Classical spins with Kitaev and off-diagonal terms on the diamond lattice, with J₁, K₂, Γ₂ and J₃

The infinite diamond lattice has sites (0,0,0), (1,1,1), repeated with periods (2,2,0), (2,0,2) and (0,2,2), with metric R² = x² + y² + z². Each site has a classical unit vector S in three dimensions, and each pair of class 1 has the energy J₁ S·S′, each pair of class 2 has the energy K₂ S_γS′_γ − Γ₂ n_αn_β(S_αS′_β + S_βS′_α) and each pair of class 3 has the energy J₃ S·S′. For the separation (x, y, z) from S to S′, n is the shortest integer vector along it, γ is the axis on which n vanishes, and α, β are the axes on which n is not zero.

class | R² | example | pairs per site
1 | 3 | (0,0,0) to (1,1,1) | 2
2 | 8 | (0,0,0) to (2,2,0) | 6
3 | 11 | (0,0,0) to (−3,1,1) | 6

Bound the ground-state energy per site, E₀, for (J₁, K₂, Γ₂, J₃) = (5, 3, −2, −1), (−5, −3, 3, 1), (−3, 2, −2, −1) and (1, −2, 1, −2).

Decimal bounds are rounded outwards (lower ones down, upper ones up). Gaps come from the printed bounds.

The Luttinger–Tisza method relaxes |S| = 1 on every site to ⟨|S|²⟩ = 1 on average. The energy is then a quadratic form in Fourier modes, so E₀ ≥ min λ(k), where λ is the lowest eigenvalue of Λ = ½ Σ M e^(ik·r), summed over the separations r from one sublattice to another, with M the matrix of a bond S·MS′. Here k·r = ux + vy + wz, and the sublattices are those of (0,0,0) and (1,1,1). The nonzero upper entries are
Λ(1x,1x) = Λ(2x,2x) = 2K₂ cos 2v cos 2w
Λ(1x,1y) = Λ(2x,2y) = 2Γ₂ sin 2u sin 2v
Λ(1x,1z) = Λ(2x,2z) = 2Γ₂ sin 2u sin 2w
Λ(1x,2x) = Λ(1y,2y) = Λ(1z,2z) = 2J₁(cos u cos v cos w − i sin u sin v sin w) + 2J₃(cos 3u cos v cos w + i sin 3u sin v sin w + cos u cos 3v cos w + i sin u sin 3v sin w + cos u cos v cos 3w + i sin u sin v sin 3w)
Λ(1y,1y) = Λ(2y,2y) = 2K₂ cos 2u cos 2w
Λ(1y,1z) = Λ(2y,2z) = 2Γ₂ sin 2v sin 2w
Λ(1z,1z) = Λ(2z,2z) = 2K₂ cos 2u cos 2v

Symmetric points of the zone, with some exact eigenvalues, are:
k₁ = (0°, 0°, 0°): 2K₂ − 2J₁ − 6J₃ (×3), 2J₁ + 2K₂ + 6J₃ (×3)
k₂ = (90°, 0°, 0°): −2K₂ (×4), 2K₂ (×2)
k₃ = (90°, 45°, 0°): −2K₂ (×2), 0 (×4)
k₄ = (45°, 45°, 45°): J₁ − 2Γ₂ − 3J₃ (×2), 3J₃ − J₁ − 2Γ₂ (×2), J₁ + 4Γ₂ − 3J₃, 4Γ₂ + 3J₃ − J₁

For (5, 3, −2, −1), the largest singular value of M is 5 in class 1, 3 in class 2 and 1 in class 3, so term by term E₀ ≥ −2·5 − 6·3 − 6·1 = −34.
In floating point, λ = 2, −6, −6, −16 at the symmetric points. The least found is −16, at k₄. A grid of N steps along each reciprocal period misses at most B(2π/N)²/8, where B sums bounds on Λ's second derivatives in those phases. With B = 39, the grids N = 8, 64, 8192 (refined only where needed, in interval arithmetic) each have the least λ = −16, and so prove E₀ ≥ −19.1, −16.047, −16.0001, in 2 s.
Collinear spins with periods (2,0,2), (0,2,2), (2,2,−4), pointing along [1,1,−1] at (0,0,0), (5,1,1); [−1,−1,1] at (1,1,1), (4,0,0), have energies per site, coupling by coupling, of (−5, 0, −8, −3) and E = −16. So −16.0001 ≤ E₀ ≤ −16. Relative to the size of the upper bound, the gaps were 113% (terms) and 0.00063% (Luttinger–Tisza, all from the grid and rounding).

For (−5, −3, 3, 1), the largest singular value of M is 5 in class 1, 3 in class 2 and 1 in class 3, so term by term E₀ ≥ −2·5 − 6·3 − 6·1 = −34.
Here λ = −10, −6, 0, −14 at the symmetric points. The least found is −14, at k₄. With B = 45, the grids N = 8, 64, 8192 each have the least λ = −14, and so prove E₀ ≥ −17.5, −14.055, −14.0001, in 6 s.
Collinear spins with periods (2,0,2), (0,2,2), (2,2,−4), pointing along [1,0,1] at (0,0,0), (1,1,1); [−1,0,−1] at (4,0,0), (5,1,1), have energies (−5, 0, −6, −3) and E = −14. So −14.0001 ≤ E₀ ≤ −14. The gaps were 143% (terms) and 0.00071% (Luttinger–Tisza, all from the grid and rounding).

For (−3, 2, −2, −1), the largest singular value of M is 3 in class 1, 2 in class 2 and 1 in class 3, so term by term E₀ ≥ −2·3 − 6·2 − 6·1 = −24.
Here λ = −8, −4, −4, −8 at the symmetric points. The least found is −9, at k = (33°, 33°, 33°). With B = 135/4, the grids N = 8, 64, 8192 have the least λ = −8.9973, −8.9985, −9, and so prove E₀ ≥ −11.6, −9.040, −9.0001, in 3 s. The eigenvector there is linearly polarized.
Coplanar spins, optimized in the 8-site cell with periods (2,0,2), (0,2,2), (4,6,−6) (directions not listed), have energies (−5.29777, 2.97042, −1.96970, −3.88761) and E ≤ −8.1846. So −9.0001 ≤ E₀ ≤ −8.1846. The gaps were 193% (terms) and 10% (Luttinger–Tisza).

For (1, −2, 1, −2), the largest singular value of M is 1 in class 1, 2 in class 2 and 2 in class 3, so term by term E₀ ≥ −2·1 − 6·2 − 6·2 = −26.
Here λ = −14, −4, 0, −9 at the symmetric points. The least found is −14, at k₁. With B = 303/8, the grids N = 8, 64, 8192 each have the least λ = −14, and so prove E₀ ≥ −17.0, −14.046, −14.0001, in 0.4 s.
Parallel spins along (−1,0,0) have energies (2, −4, 0, −12) and E = −14. So −14.0001 ≤ E₀ ≤ −14. The gaps were 86% (terms) and 0.00071% (Luttinger–Tisza, all from the grid and rounding).